Borromean windows of AAABB and its parts, in two-Yukawa wells

Particles move in the three-dimensional continuum at zero total momentum, with H = Σkᵢpᵢ² + gΣxᵢⱼ v(rᵢⱼ), p = −i∇ and v(r) = 2 exp(−3r)/r − exp(−r)/r. Here k = ħ²/2m is 1 for A and 1/10 for B, and x is 0 for AA, 1 for AB and 0.15 for BB. Like particles are bosons. For AAB, ABB, AAAB, AABB and AAABB, numbered as written, bound the critical g above which H has negative spectrum. Which can be bound while none of their parts is?

Bounds are rounded outwards (lower ones down, upper ones up), which can only narrow a proved window. The table's ratios come from the printed bounds, and are also rounded outwards.

Counting nodes at zero energy shows that p² + gv first binds at g₀ ∈ [2.9453, 2.9454]. So a pair binds at g₀(kᵢ + kⱼ)/x, which is in [3.239, 3.240] for AB and [3.927, 3.928] for BB.
If the kinetic energy T is at least Σaᵢⱼpᵢⱼ², with each pᵢⱼ conjugate to rᵢⱼ, then H ≥ 0 for g ≤ g₀ min(a/x). The naive shares (kᵢ + kⱼ)/(number of bodies − 1) drop each pair's overall motion, and Hall and Post's (kᵢ + kⱼ)(mᵢ + mⱼ)/Σm do not. Better still, take a simplex with squared edges Dᵢⱼ, put (Dⱼₗ − Dᵢₗ)/2Dᵢⱼ of each spectator's pₗ into pᵢⱼ, match T whenever pᵢ = −pⱼ and the rest vanish, and tune D until a is nearly proportional to x. Shares and their equations are exact rationals, used unrounded, and decimals of a/x are rounded down. In the other direction, a trial state has negative energy above g = ⟨T⟩/⟨−Σxv⟩.

AAB. For AB, the naive a/x = 11/20 gives 1.619, and Hall and Post's 1.008 gives 2.968. Edges D₁₂ = 61 and D₁₃ = 32 give p₁₂ = (p₁ − p₂)/2 and p₁₃ = (p₁ − p₃)/2 − (29/64)p₂. Matching needs
a₁₂ + 1.8169 a₁₃ ≈ 2
(1/4) a₁₂ + 1.0022 a₁₃ ≈ 1.1
so T ≈ 0.01060 p₁₂² + 1.095 (p₁₃² + p₂₃²). Now a/x ≥ 1.094, and nothing binds up to 3.222.

ABB. For AB and BB, the naive a/x = (11/20, 2/3) gives 1.619, and Hall and Post's (0.5761, 1.269) gives 1.696. Edges D₁₂ = 21 and D₂₃ = 11 give p₁₂ = (p₁ − p₂)/2 − (5/21)p₃ and p₂₃ = (p₂ − p₃)/2. Matching needs
1.5448 a₁₂ + (1/4) a₂₃ ≈ 1.1
0.1372 a₁₂ + a₂₃ ≈ 0.2
so T ≈ 0.6951 (p₁₂² + p₁₃²) + 0.1046 p₂₃². Now a/x ≥ (0.6951, 0.6975), and nothing binds up to 2.047.

AAAB. For AB, the naive a/x = 11/30 gives 1.079, and Hall and Post's 0.9307 gives 2.741. Edges D₁₂ = 63 and D₁₄ = 33 give p₁₂ = (p₁ − p₂)/2 and p₁₄ = (p₁ − p₄)/2 − (5/11)(p₂ + p₃). Matching needs
(3/2) a₁₂ + (441/242) a₁₄ = 2
(1/2) a₁₂ + (243/242) a₁₄ = 11/10
so T = (1/160) (p₁₂² + p₁₃² + p₂₃²) + (1573/1440) (p₁₄² + p₂₄² + p₃₄²). Now a/x ≥ 1.092, and nothing binds up to 3.216.

AABB. For AB and BB, the naive a/x = (11/30, 4/9) gives 1.079, and Hall and Post's (11/20, 40/33) gives 1.619. Edges D₁₂ = 137, D₁₃ = 78 and D₃₄ = 31 give p₁₂ = (p₁ − p₂)/2, p₁₃ = (p₁ − p₃)/2 − (59/156)p₂ − (47/156)p₄ and p₃₄ = (p₃ − p₄)/2. Matching needs
a₁₂ + 3.0850 a₁₃ ≈ 2
(1/4) a₁₂ + 1.6628 a₁₃ + (1/4) a₃₄ ≈ 1.1
0.1580 a₁₃ + a₃₄ ≈ 0.2
so T ≈ 0.008690 p₁₂² + 0.6455 (p₁₃² + p₁₄² + p₂₃² + p₂₄²) + 0.09804 p₃₄². Now a/x ≥ (0.6454, 0.6536), and nothing binds up to 1.900.

AAABB. For AB and BB, the naive a/x = (11/40, 1/3) gives 0.809, and Hall and Post's (0.5260, 1.159) gives 1.549. Edges D₁₂ = 186, D₁₄ = 104 and D₄₅ = 35 give p₁₂ = (p₁ − p₂)/2, p₁₄ = (p₁ − p₄)/2 − (41/104)(p₂ + p₃) − (69/208)p₅ and p₄₅ = (p₄ − p₅)/2. Matching needs
(3/2) a₁₂ + 3.1986 a₁₄ ≈ 2
(1/2) a₁₂ + 1.7220 a₁₄ + (1/4) a₄₅ ≈ 1.1
0.1699 a₁₄ + a₄₅ ≈ 0.2
so T ≈ 0.0004975 (p₁₂² + p₁₃² + p₂₃²) + 0.6250 (p₁₄² + p₁₅² + p₂₄² + p₂₅² + p₃₄² + p₃₅²) + 0.09381 p₄₅². Now a/x ≥ (0.6250, 0.6254), and nothing binds up to 1.840.

Sums of correlated Gaussians (their number and time in brackets) give upper bounds. A cluster also has negative spectrum once any part of it does, which gives the better upper bound 3.240 for AAB (from AB) and 3.240 for AAAB (from AB). The last column is the critical g relative to the g at which one of the cluster's pairs first binds, so it is at most 1.
cluster | critical g ≥ | ≤, small basis | ≤, large basis | ratio
AAB | 3.222 | 3.281 (8, 0.1 s) | 3.249 (32, 1.3 s) | [0.994, 1.000]
ABB | 2.047 | 2.486 (8, 0.3 s) | 2.459 (32, 1.4 s) | [0.631, 0.760]
AAAB | 3.216 | 3.309 (6, 0.2 s) | 3.252 (28, 3.3 s) | [0.992, 1.000]
AABB | 1.900 | 2.318 (10, 0.6 s) | 2.305 (48, 9.7 s) | [0.586, 0.712]
AAABB | 1.840 | 2.256 (6, 0.8 s) | 2.225 (28, 20 s) | [0.567, 0.687]
For AAB no window below the pair's 3.239 is proved. ABB is bound with no bound part for 2.459 < g ≤ 3.239. For AAAB no window below the pair's 3.239 is proved. AABB has negative spectrum before any pair does, but ABB is only excluded up to 2.047, so which of them binds first is undecided. AAABB has negative spectrum before any pair does, but AABB is only excluded up to 1.900, so which of them binds first is undecided.